Temple and Schur bounds for Cu₅ as a 5-site fragment of the triangular lattice

All 5 sites are Cu²⁺ (s = 1/2). H = Σ J Sᵢ·Sⱼ over 5 bonds (model values, cm⁻¹):
J = 100 on 2–3, 3–4
J = 30 on 1–3, 4–5
J = −20 on 1–4
Bound E(S), the lowest energy of total spin S, and find the ground state's spin.

Bounds are rounded outwards (lower ones down, upper ones up), and the squared elements w and the terms of Schur's sum are rounded up. Errors and differences come from the printed numbers.

With S(…) summing spins, H is H₀ = 100 S(2,4)·S₃ plus V = 30 S₁·S₃ − 20 S₁·S₄ + 30 S₄·S₅. If S(2,4), S(2,3,4) and S(1,2,3,4) have spins a, b and c, H₀ has Kambe's levels ε = −50 a(a+1) + 50 b(b+1) − 37.5. Piece by piece,
  30 S₁·S₃ ≥ −30×(1/2)×(1/2 + 1) = −22.5
  −20 S₁·S₄ ≥ −20×(1/2)×(1/2) = −5
  30 S₄·S₅ ≥ −30×(1/2)×(1/2 + 1) = −22.5
So V ≥ −22.5 − 5 − 22.5 = −50.

By Weyl, a sector's nth level is at least its nth ε − 50; ρ is this bound for n = 2. Its first Kambe state has ⟨H⟩ = η ≥ E, where each bond of V adds J × projection factors × the dot product of the groups it joins. V's squared elements w to other states follow from 6j symbols, and only nonzero ones are listed. Temple gives E ≥ η − Σw/(ρ − η) if η < ρ. The Schur complement gives E ≥ L if L < ρ and Σ w/(ε − 50 − L) ≤ η − L.

S = 3/2, 4 multiplets: (a, b, c) = (1, 1/2, 1) at ε = −100, (0, 1/2, 1) at 0, (1, 3/2, 1) at 50, (1, 3/2, 2) at 50.
  η = −100 + 30×(−1/3)×(1/4) − 20×(2/3)×(1/4) + 30×(1/3)×(1/2) = −605/6, between −100.834 and −100.833, and ρ = −50.
  To (0, 1/2, 1) at 0: w = (−20 + 30)²×1/48 < 2.084
  To (1, 3/2, 1) at 50: w = (8×30 + 4×20 − 30)²×1/288 < 292.1
  To (1, 3/2, 2) at 50: w = 30²×5/96 = 46.875
  Temple: E ≥ −100.834 − 341.059/50.833 ≥ −107.55.
  Schur: L = −104.13 works, as 2.084/54.13 + 292.1/104.13 + 46.875/104.13 ≤ 0.039 + 2.806 + 0.451 = 3.296 ≤ 3.296.

S = 1/2, 5 multiplets: (a, b, c) = (1, 1/2, 0) at ε = −100, (1, 1/2, 1) at −100, (0, 1/2, 0) at 0, (0, 1/2, 1) at 0, …
  η = −100 + 30×(−1/3)×(−3/4) − 20×(2/3)×(−3/4) + 0 = −82.5. The lowest ε is degenerate, so Weyl's E ≥ −150 stands.

Diagonalization certifies −103.051 ≤ E(3/2) ≤ −103.050. Errors from that upper end, relative to η − E ≈ −100.833 + 103.05 = 2.217, with Schur and Ritz keeping the lowest Kambe states exactly:
  Weyl: ≥ −150 (2118%)
  Temple: ≥ −107.55 (203%)
  1 state: ≥ −104.13 (49%), ≤ −100.833 (100%)
  2 states: ≥ −104.18 (51%), ≤ −100.85 (99.2%)
Schur's bound holds at every size, but need not rise with it.

For other spins Weyl gives E(5/2) ≥ 0 from (1, 3/2, 2). That leaves S = 1/2 and 3/2 open. With every sector diagonalized, E(1/2) ≤ −122.072 and any other spin has E ≥ −103.051, so 1/2 is lowest, by at least 19.021 cm⁻¹.